Lower bounds from smaller clusters, for an exciton on a neutral double donor with hole mass 1.5 and electron masses 1.5, 1.5 and 1

Five point charges move in continuous three-dimensional space, with H = Σ pᵢ²/2mᵢ + Σᵢ<ⱼ qᵢqⱼ/rᵢⱼ and ħ = 1. Particles 1 to 5 have charges +2, +1, −1, −1, −1 and masses ∞, 1.5, 1.5, 1.5, 1. E is the bottom of the spectrum, with identical particles symmetric in space. Labels such as 13 name groups of particles. Bound E by splitting H.

Bounds are rounded outwards (lower ones down, upper ones up). Gaps, and percentages of them, come from the printed numbers.

If H is split into pieces, E is at least the sum of their ground energies. An attraction −g/r with kinetic energy νk²/2, where the momentum k is conjugate to the separation, has the ground energy −g²/(2ν). An isolated pair has ν = 1/mᵢ + 1/mⱼ:
attracting pairs | g | ν | energy alone
13, 14 | 2 | 2/3 | −3
15 | 2 | 1 | −2
23, 24 | 1 | 4/3 | −0.375
25 | 1 | 5/3 | −0.3

Drop the repulsions (12, 34, 35, 45) and divide each particle's kinetic energy equally among its attractions. Rounded down, the pairs get ν₁₃ = ν₁₄ = 1/3; ν₁₅ = 0.5; ν₂₃ = ν₂₄ = 5/9; ν₂₅ = 13/18, so E ≥ −½[2 × 4/(1/3) + 4/0.5 + 2 × 1/(5/9) + 1/(13/18)] ≥ −18.493. Better, particle 2 gives 0.5 to 23 and 0.5 to 24; 3 gives all to 13; 4 gives all to 14; 5 gives 0.67 to 15 and 0.33 to 25. Then ν₁₃ = ν₁₄ = 2/3; ν₁₅ = 0.67; ν₂₃ = ν₂₄ = 1/3; ν₂₅ = 0.33, and E ≥ −½[2 × 4/(2/3) + 4/0.67 + 2 × 1/(1/3) + 1/0.33] ≥ −13.501.

Any combination Σcₙpₙ with cⱼ − cᵢ = 1 (and c₁ = 0) is conjugate to the separation of i and j. A semidefinite program picks
k₁₃ = 0.135p₂ + p₃ + 0.011p₄ + 0.018p₅, ν₁₃ = 0.613
k₁₄ = 0.135p₂ + 0.011p₃ + p₄ + 0.018p₅, ν₁₄ = 0.613
k₁₅ = 0.108p₂ + 0.009p₃ + 0.009p₄ + p₅, ν₁₅ = 0.855
k₂₃ = −0.687p₂ + 0.313p₃ − 0.045p₄ − 0.07p₅, ν₂₃ = 0.51
k₂₄ = −0.687p₂ − 0.045p₃ + 0.313p₄ − 0.07p₅, ν₂₄ = 0.51
k₂₅ = −0.513p₂ − 0.033p₃ − 0.033p₄ + 0.487p₅, ν₂₅ = 0.578
To three decimals, Σνk² is 0.666p₂² + 0.665p₃² + 0.665p₄² + 0.997p₅² + 0.001p₂·p₃ + 0.001p₂·p₄, and twice the kinetic energy is 0.667p₂² + 0.667p₃² + 0.667p₄² + p₅². Unrounded, the latter minus the former is positive semidefinite. So E ≥ −½[2 × 4/0.613 + 4/0.855 + 2 × 1/0.51 + 1/0.578] ≥ −11.691.

A triple can also keep part of a repulsion. Each takes a positive part of the kinetic form, which fixes its three ν (rounded here, with their shares of the isolated values; the rest of each is spent in triples that lack that pair). Its energy is at least inf (hφ)/φ for its Hamiltonian h and any φ > 0 (Barta). Here log φ is a polynomial of 255 terms in compactified distances, and Bernstein expansions verify the infimum. With optimized shares:
134: potential −0.92/r₁₃ − 0.92/r₁₄ + 1/r₃₄, with ν₁₃ = 0.2747 (41%), ν₁₄ = 0.2747 (41%), ν₃₄ = 0.4741 (36%). Its pair 13 alone would have −1.541, and the triple is above −1.5584.
135 (and likewise 145): potential −0.62/r₁₃ − 0.84/r₁₅ + 0.79/r₃₅, with ν₁₃ = 0.2080 (31%), ν₁₅ = 0.3732 (37%), ν₃₅ = 0.4948 (30%). Its pair 15 alone would have −0.9453, and the triple is above −0.9541.
235 (and likewise 245): potential −0.17/r₂₃ − 0.22/r₂₅ + 0.21/r₃₅, with ν₂₃ = 0.1620 (12%), ν₂₅ = 0.2198 (13%), ν₃₅ = 0.0049 (0.29%). Its pair 25 alone would have −0.1101, and the triple is above −0.1111.
123 (and likewise 124): potential −0.46/r₁₃ − 0.83/r₂₃ + 0.78/r₁₂, with ν₁₃ = 0.1814 (27%), ν₂₃ = 0.5586 (42%), ν₁₂ = 0.1168 (18%). Its pair 23 alone would have −0.6166, and the triple is above −0.6222.
125: potential −0.32/r₁₅ − 0.56/r₂₅ + 0.44/r₁₂, with ν₁₅ = 0.2301 (23%), ν₂₅ = 0.5306 (32%), ν₁₂ = 0.0699 (10%). Its pair 25 alone would have −0.2955, and the triple is above −0.2982.
No attraction goes to 234. So E ≥ −1.5584 − 2 × 0.9541 − 2 × 0.1111 − 2 × 0.6222 − 0.2982 ≥ −5.232.

From above, 300 correlated Gaussians give E ≤ −4.665, in ball arithmetic. Relative to that energy:
pieces | E ≥ | gap | seconds
pairs, equal shares | −18.493 | 296% | –
pairs, tuned shares | −13.501 | 189% | –
pairs, mixed momenta | −11.691 | 151% | 0.04
triples | −5.232 | 12% | 120
Thus −5.232 ≤ E ≤ −4.665, from the row for triples. Triples close 92% of the gap that pairs leave.

The rest is uncertified. The triples' own trial energies add up to −5.180, so up to about 9.2% of their gap comes from bounding them, and the rest from the splitting. With the repulsions dropped, the best triples would give about −11.3. In the Gaussian state the repulsion is 0.804 (12), 1.38 (34) and 0.936 (35, 45), or 44% of the pairs' gap of 7.026. Each triple's mean in that state exceeds its bound. The last column is the loss, relative to |E|, of the best splitting without that triple and its copies.
triple | mean | excess, over all copies | loss without it
134 | −1.4338 | 0.1246 | 26%
135 (×2) | −0.8806 | 0.1470 | 31%
235 (×2) | −0.0564 | 0.1094 | 4.0%
123 (×2) | −0.5706 | 0.1032 | 31%
125 | −0.2160 | 0.0822 | 5.3%

The relaxations' optimal ⟨1/r⟩, beside the Gaussian state's:
pairs | coupling | pairs' optimum | triples' optimum | Gaussians
12 | +2 | dropped | 0.49 | 0.402
13, 14 | −2 | 3.26 | 2.0 | 2.48
15 | −2 | 2.34 | 1.2 | 0.559
23, 24 | −1 | 1.96 | 0.82 | 0.409
25 | −1 | 1.73 | 0.77 | 0.602
34 | +1 | dropped | 0.63 | 1.38
35, 45 | +1 | dropped | 0.44 | 0.468